Quenched free energy of a disordered hard-core gas with second-neighbour attraction

No two neighbouring sites of an infinite chain may both be occupied. A step adds a site, with weight u if occupied, times x if it and the site two back both are. Steps are independently of type A with (x, u) = (1, 2) or B with (x, u) = (2, 1), with probabilities 2/3 and 1/3. Bound γ = lim ⟨ln Z⟩/N = −βf per step.

Bounds are rounded outwards (lower ones down, upper ones up), and the gaps between them come from the printed numbers.

The state is the last two sites, 00, 01 or 10. From the old state (row) to the new (column), the transfer matrices are A = [1 2 0; 0 0 1; 1 2 0] and B = [1 1 0; 0 0 1; 1 2 0].

By Jensen, averaging Z itself bounds γ from above: (2/3)A + (1/3)B = [3 5 0; 0 0 3; 3 6 0]/3 has the characteristic polynomial 3λ³ − 3λ² − 6λ + 1 and top eigenvalue 1.9416, so γ ≤ 0.6636. Multiplying each type's matrix by some c > 0 only adds ⟨ln c⟩ to γ, but can improve this annealed bound (Morita). Annealing shifts the types' frequencies to 0.688 and 0.312, and c = (9, 10) counters that. It gives [28 46 0; 0 0 28; 28 56 0]/3, with eigenvalue 18.0809, and subtracting (2/3) ln 9 + (1/3) ln 10 leaves γ ≤ 0.6626. Such weights on runs of 2, 3 and 4 steps give 0.6624993, 0.6624969 and 0.6624965. From below, ln Z is convex in the entries' logarithms, so each entry may be replaced by its geometric mean: [1 1.587 0; 0 0 1; 1 2 0] has eigenvalue 1.9268, and γ ≥ 0.6558.

End the product of matrices with the column e = (2, 1, 2), which doesn't change γ. A step M after the k steps W multiplies Z by a weighted mean of the ratios of WMe's components to We's, whatever came earlier. So the mean logarithms of the least and greatest ratio bound γ.
k = 0: Ae = (4, 2, 4): 2; Be = (3, 2, 4): 3/2 to 2. So (2/3) ln 2 + (1/3) ln(3/2) ≤ γ ≤ ln 2, or 0.597 ≤ γ ≤ 0.694.
k = 1: AAe = (8, 4, 8): 2; ABe = (7, 4, 7): 7/4 to 2; BAe = (6, 4, 8): 2; BBe = (5, 4, 7): 5/3 to 2. So (2/3) ln 2 + (2/9) ln(7/4) + (1/9) ln(5/3) ≤ γ ≤ ln 2, or 0.643 ≤ γ ≤ 0.694.
k = 2: AAAe = (16, 8, 16): 2; AABe = (15, 7, 15): 7/4 to 15/8; ABAe = (14, 8, 14): 2; ABBe = (13, 7, 13): 7/4 to 13/7; BAAe = (12, 8, 16): 2; BABe = (11, 7, 15): 7/4 to 15/8; BBAe = (10, 8, 14): 2; BBBe = (9, 7, 13): 7/4 to 13/7. So 0.648 ≤ γ ≤ 0.671.
k = 3: AAAAe = (32, 16, 32): 2; AAABe = (29, 15, 29): 29/16 to 15/8; AABAe = (30, 14, 30): 2; AABBe = (27, 13, 27): 9/5 to 13/7; ABAAe = (28, 16, 28): 2; ABABe = (25, 15, 25): 25/14 to 15/8; ABBAe = (26, 14, 26): 2; ABBBe = (23, 13, 23): 23/13 to 13/7; BAAAe = (24, 16, 32): 2; BAABe = (22, 15, 29): 29/16 to 15/8; BABAe = (22, 14, 30): 2; BABBe = (20, 13, 27): 9/5 to 13/7; BBAAe = (20, 16, 28): 2; BBABe = (18, 15, 25): 25/14 to 15/8; BBBAe = (18, 14, 26): 2; BBBBe = (16, 13, 23): 23/13 to 13/7. So 0.657 ≤ γ ≤ 0.671.

Gaps are relative to the plain annealed bound's excess over the last row's midpoint, 0.0011.
k | sequences | γ ≥ | γ ≤ | gap | time
3 | 16 | 0.657 | 0.671 | 1273% | <0.01 s
4 | 32 | 0.6578 | 0.6652 | 673% | <0.01 s
5 | 64 | 0.6609 | 0.6652 | 391% | <0.01 s
6 | 128 | 0.6609 | 0.6634 | 227% | <0.01 s
7 | 256 | 0.6619 | 0.6634 | 136% | <0.01 s
8 | 512 | 0.66199 | 0.66279 | 73% | <0.01 s
10 | 2,048 | 0.66233 | 0.66260 | 25% | 0.01 s
12 | 8,192 | 0.662442 | 0.662527 | 7.7% | 0.04 s
14 | 32,768 | 0.662478 | 0.662507 | 2.6% | 0.2 s
16 | 131,072 | 0.6624903 | 0.6624995 | 0.84% | 0.7 s
18 | 524,288 | 0.6624942 | 0.6624973 | 0.28% | 3 s

The periodic chain ABA = [3 6 1; 1 2 2; 3 6 1] grows at 0.6653 per step, above γ. Long pure stretches, with eigenvalues 2 and 1.8019, give 0.6584, below γ.